Two-electron density-matrix bounds for 1H-1,2,3-triazole (C₂H₃N₃), (8e, 8o)

The model geometry is planar Cs, with these bond lengths in Å: C1–C2 1.37; C1–N3 1.35; C2–N1 1.35; N1–N2 1.33; N2–N3 1.27; C1–H1 1.07; C2–H2 1.07; N1–H3 1.01. Angles: N1–C2–C1 104°, N3–C1–C2 108°, H2–C2–C1 133°, H1–C1–C2 130°, H3–N1–C2 129°. H is the Coulomb Hamiltonian of 8 electrons in the 8 natural orbitals of a ¹A′ CASSCF/cc-pVDZ solution, with 14 inner orbitals (13 a′, 1 a″) kept full. This finite model is defined by its integrals in double precision, and its lower bounds say nothing about the continuum.

Orbitals (Cs labels; main atomic weights):
1 (a′): σ(N1–H3); N1 2p 35%, H3 1s 25%, N1 2s 13%
2 (a′): σ(C1–C2); C2 2p 28%, C1 2p 28%, N1 2p 12%
3 (a″): π(C1–C2, C1–N3); C1 2p 51%, N3 2p 26%
4 (a″): π(N2–N3); N2 2p 43%, N3 2p 29%
5 (a″): π*(N–N); N2 2p 41%, N3 2p 30%
6 (a″): π*(C1–C2, C1–N3); C1 2p 46%, C2 2p 35%
7 (a′): σ*(C1–C2); C1 2p 25%, C2 2p 21%, C1 2s 19%
8 (a′): σ*(N1–H3); H3 1s 50%, N1 2p 20%

The determinant Φ with occupations |22220000⟩ lies at −240.7889 hartree. E is H's lowest singlet eigenvalue, in millihartree (mEh) from there, and −E will be called the correlation energy. How closely does each positivity condition bound E, and what does it forbid?

Energy bounds are rounded outwards (lower ones down, upper ones up). The gaps and percentages that follow come from the printed numbers, and are rounded down where marked ≥.

⟨H⟩ is linear in the one- and two-electron density matrices (the moments), so its minimum under conditions that every state obeys is a lower bound, here certified in interval arithmetic. The minimizing moments are called the optimum. With annihilators a, occupations n = a†a and their total N, ⟨B†B⟩ ≥ 0 for any linear combination B of monomials aa (D), a†a† (Q) or a†a (G). For aaa (T1) or a†aa (T2), the three-electron terms cancel in ⟨B†B + BB†⟩ ≥ 0. The moments are spin-invariant, and obey the sum rules ⟨X(N − 8)⟩ = ⟨XS_z⟩ = 0 for X = 1 or a†a. So the 8 electrons form 10 singlet and 18 triplet pairs, as do the 8 holes. The 580 distinct moments fill blocks of these sizes.
operators | A′ | A″
D, Q, spin 0 | 20 | 16
D, Q, spin 1 | 12 | 16
G, spin 0 | 32 | 32
G, spin 1 | 32 | 32
T1, spin 1/2 | 84 | 84
T1, spin 3/2 | 28 | 28
T2, spin 1/2 | 256 | 256
T2, spin 3/2 | 112 | 112

H couples Φ by V = 121 mEh to a function with occupations |22202000⟩ that lies Δ = 669 above it, so those two alone reach about Δ/2 − √(V² + Δ²/4) = −21. Full CI (900 ¹A′ functions) gives a state Ψ with the leading weights |22220000⟩ 0.917, |22202000⟩ 0.029, |22111100⟩ 0.015, |22020200⟩ 0.011, |21120110⟩ 0.0037, |02220002⟩ 0.0030 and occupations 1.984, 1.982, 1.948, 1.915, 0.083, 0.055, 0.018, 0.016. Ψ proves E ≤ −97.648 and is numerically exact, so a lower bound's gap to that is its own slack. Among cheaper upper bounds, CISD (81 functions) gives −92.2, CISDT (289 functions) gives −92.5 and CISDTQ (611 functions) gives −97.542.

In the ladder, Pauli caps each spin orbital at one electron. An eigenvalue is the least value of a condition's mean square over B with coefficients of norm 1, and the last column has those below −10⁻⁵ of the next two conditions, at each optimum.
conditions | E ≥ | gap | gap over −E | seconds | eigenvalues
D | −5067 | 4969.352 | 5089% | 0.1 | Q −3.0, G −12
D+Pauli | −2928 | 2830.352 | 2899% | 0.09 | Q −1.0, G −5.9
DQ | −575 | 477.352 | 489% | 0.1 | G −3.0, T1 −0.50
DG | −110.03 | 12.382 | 13% | 0.2 | Q −0.034, T1 −0.036
DQG | −106.41 | 8.762 | 9.0% | 0.2 | T1 −0.0071, T2 −0.013
DQG+T1 | −99.093 | 1.445 | 1.5% | 0.5 | T2 −0.0040
DQG+T2 | −97.867 | 0.219 | 0.22% | 3.7 | T1 −0.00002
DQG+T1+T2 | −97.865 | 0.217 | 0.22% | 4.0 | –

D alone lets orbital 1 [σ(N1–H3)] hold 3.95 electrons, and Pauli closes 43% of the D gap.

The D+Pauli optimum violates Q, for example on orbital 2 [σ(C1–C2)]. For B = a†₂↑a†₂↓, B†B = (1−n₂↑)(1−n₂↓) = 1 − n₂↑ − n₂↓ + n₂↑n₂↓ has the mean 0.003 in Ψ, but −0.967 in that optimum. In all, Q closes 83% of the D+Pauli gap. Imposing this inequality alone gives E ≥ −2859, or 2.9% of the gain from Q.

The DQ optimum violates G, for example on orbitals 4 [π(N2–N3)], 5 [π*(N–N)] and 7 [σ*(C1–C2)]. Take B₁ = a†₄↑a₇↓ and B₂ = a†₅↑a₇↓.
rounded mean of | Ψ | DQ
B₁†B₁ = (1−n₄↑)n₇↓ = n₇↓ − n₄↑n₇↓ | 0.001 | 0.057
B₂†B₂ = (1−n₅↑)n₇↓ = n₇↓ − n₅↑n₇↓ | 0.008 | 0.044
B₁†B₂ = −n₇↓a†₅↑a₄↑ | 0.000 | 0.447
In the last column the cross term's size exceeds the Cauchy–Schwarz limit √(0.057×0.044) = 0.050. For B = B₁ − B₂, ⟨B†B⟩ = 0.057 + 0.044 − 2×0.447 = −0.793, against 0.009 in Ψ. In all, G closes 98% of the DQ gap. Imposing this 2×2 block alone gives E ≥ −564, or 2.3% of the gain from G. All of G on these 3 orbitals gives E ≥ −501, or 16% of that gain.

The DG optimum violates Q, for example on orbitals 3 [π(C1–C2, C1–N3)], 4 [π(N2–N3)] and 5 [π*(N–N)]. Take B₁ = a†₅↑a†₅↓, B₂ = a†₄↑a†₄↓ and B₃ = a†₃↑a†₃↓.
rounded mean of | Ψ | DG
B₁†B₁ = (1−n₅↑)(1−n₅↓) = 1 − n₅↑ − n₅↓ + n₅↑n₅↓ | 0.951 | 0.950
B₂†B₂ = (1−n₄↑)(1−n₄↓) = 1 − n₄↑ − n₄↓ + n₄↑n₄↓ | 0.032 | 0.032
B₃†B₃ = (1−n₃↑)(1−n₃↓) = 1 − n₃↑ − n₃↓ + n₃↑n₃↓ | 0.014 | 0.018
B₁†B₂ = a₅↓a₅↑a†₄↑a†₄↓ = a†₄↑a†₄↓a₅↓a₅↑ | −0.169 | −0.183
B₁†B₃ = a₅↓a₅↑a†₃↑a†₃↓ = a†₃↑a†₃↓a₅↓a₅↑ | −0.037 | −0.062
B₂†B₃ = a₄↓a₄↑a†₃↑a†₃↓ = a†₃↑a†₃↓a₄↓a₄↑ | 0.011 | −0.003
For B = B₁ + 4B₂ + 2B₃, the last column gives ⟨B†B⟩ = 0.950 + 16×0.032 + 4×0.018 − 8×0.183 − 4×0.062 − 16×0.003 = −0.226, against 0.195 in Ψ. In all, Q closes 29% of the DG gap. Imposing this 3×3 block alone gives E ≥ −109.82, or 5.8% of the gain from Q. All of Q on these 3 orbitals gives E ≥ −109.74, or 8.0% of that gain.

The DQG optimum violates T1, for example on orbitals 3 [π(C1–C2, C1–N3)], 4 [π(N2–N3)] and 5 [π*(N–N)]. Take B₁ = a₅↑a₃↓a₃↑ and B₂ = a₅↑a₄↓a₄↑ (braces are anticommutators).
rounded mean of | Ψ | DQG
{B₁†, B₁} = n₃↑n₃↓n₅↑ + (1−n₃↑)(1−n₃↓)(1−n₅↑) = 1 − n₃↑ − n₃↓ − n₅↑ + n₃↑n₃↓ + n₃↑n₅↑ + n₃↓n₅↑ | 0.0408 | 0.0412
{B₂†, B₂} = n₄↑n₄↓n₅↑ + (1−n₄↑)(1−n₄↓)(1−n₅↑) | 0.0035 | 0.0018
{B₁†, B₂} = [n₅↑ + (1−n₅↑)]a†₃↑a†₃↓a₄↓a₄↑ = a†₃↑a†₃↓a₄↓a₄↑ | 0.0105 | 0.0141
In the last column the cross term's size exceeds the Cauchy–Schwarz limit √(0.0412×0.0018) = 0.0086. For B = B₁ − 3B₂, ⟨B†B + BB†⟩ = 0.0412 + 9×0.0018 − 6×0.0141 = −0.0272, against 0.0093 in Ψ. In all, T1 closes 84% of the DQG gap. Imposing this 2×2 block alone gives E ≥ −106.28, or 1.8% of the gain from T1. All of T1 on these 3 orbitals gives E ≥ −105.90, or 7.0% of that gain.

The DQG optimum violates T2, for example on orbitals 3 [π(C1–C2, C1–N3)], 4 [π(N2–N3)], 5 [π*(N–N)] and 6 [π*(C1–C2, C1–N3)]. Take B₁ = a†₅↓a₆↑a₄↑, B₂ = a†₃↓a₄↑a₃↑ and B₃ = a†₆↓a₅↑a₄↑.
rounded mean of | Ψ | DQG
{B₁†, B₁} = n₄↑(1−n₅↓)n₆↑ + (1−n₄↑)n₅↓(1−n₆↑) = n₅↓ − n₄↑n₅↓ + n₄↑n₆↑ − n₅↓n₆↑ | 0.0452 | 0.0427
{B₂†, B₂} = n₃↑(1−n₃↓)n₄↑ + (1−n₃↑)n₃↓(1−n₄↑) | 0.0067 | 0.0085
{B₃†, B₃} = n₄↑n₅↑(1−n₆↓) + (1−n₄↑)(1−n₅↑)n₆↓ | 0.0053 | 0.0025
{B₁†, B₂} = −[n₄↑ + (1−n₄↑)]a†₃↓a†₆↑a₅↓a₃↑ = −a†₃↓a†₆↑a₅↓a₃↑ | −0.0034 | −0.0045
{B₁†, B₃} = −[n₄↑ + (1−n₄↑)]a†₆↑a†₆↓a₅↓a₅↑ = −a†₆↑a†₆↓a₅↓a₅↑ | −0.0089 | −0.0125
{B₂†, B₃} = −[n₄↑ + (1−n₄↑)]a†₃↑a†₆↓a₅↑a₃↓ = −a†₃↑a†₆↓a₅↑a₃↓ | −0.0034 | −0.0045
For B = B₁ + B₂ + 2B₃, the last column gives ⟨B†B + BB†⟩ = 0.0427 + 0.0085 + 4×0.0025 − 2×0.0045 − 4×0.0125 − 4×0.0045 = −0.0158, against 0.0171 in Ψ. In all, T2 closes 98% of the DQG gap. Imposing this 3×3 block alone gives E ≥ −106.12, or 3.4% of the gain from T2. All of T2 on these 4 orbitals gives E ≥ −103.35, or 36% of that gain.

T2 closes 85% of the DQG+T1 gap. Its eigenvalue −0.0040 at that optimum belongs to B = 0.37 n₈↑a₁↑ + 0.36 n₈↓a₁↑ − 0.25 n₁↓a₁↑ + 0.24 n₈↑a₂↑ + 0.24 n₈↓a₂↑ + …

The optima's moments, here and above, are uncertified. In this selection, n with no arrow counts both spins, and S is an orbital's spin.
rounded mean of | Ψ | DQG+T1+T2 | DQG+T1 | DQG | DQ
n₁ | 1.984 | 1.984 | 1.984 | 1.983 | 1.000
n₂ | 1.982 | 1.981 | 1.980 | 1.980 | 1.000
n₃ | 1.948 | 1.948 | 1.946 | 1.938 | 1.000
n₄ | 1.915 | 1.915 | 1.913 | 1.909 | 1.000
n₅ | 0.083 | 0.083 | 0.084 | 0.090 | 1.000
n₆ | 0.055 | 0.055 | 0.057 | 0.063 | 1.000
n₇ | 0.018 | 0.018 | 0.019 | 0.020 | 1.000
n₈ | 0.016 | 0.016 | 0.016 | 0.017 | 1.000
a†₅↑a†₅↓a₄↓a₄↑ | −0.169 | −0.169 | −0.169 | −0.176 | 0.282
a†₆↑a†₆↓a₃↓a₃↑ | −0.106 | −0.107 | −0.109 | −0.116 | 0.281
a†₈↑a†₈↓a₁↓a₁↑ | −0.056 | −0.056 | −0.057 | −0.058 | −0.147
S₄·S₆ | −0.010 | −0.010 | −0.011 | −0.014 | 0.236
S₃·S₅ | −0.009 | −0.009 | −0.010 | −0.013 | 0.253

So −97.865 ≤ E ≤ −97.648. CISD provably holds at least 92.2/106.41 ≥ 86.6% of the correlation energy by DQG, and 92.2/97.865 ≥ 94.2% by DQG+T1+T2.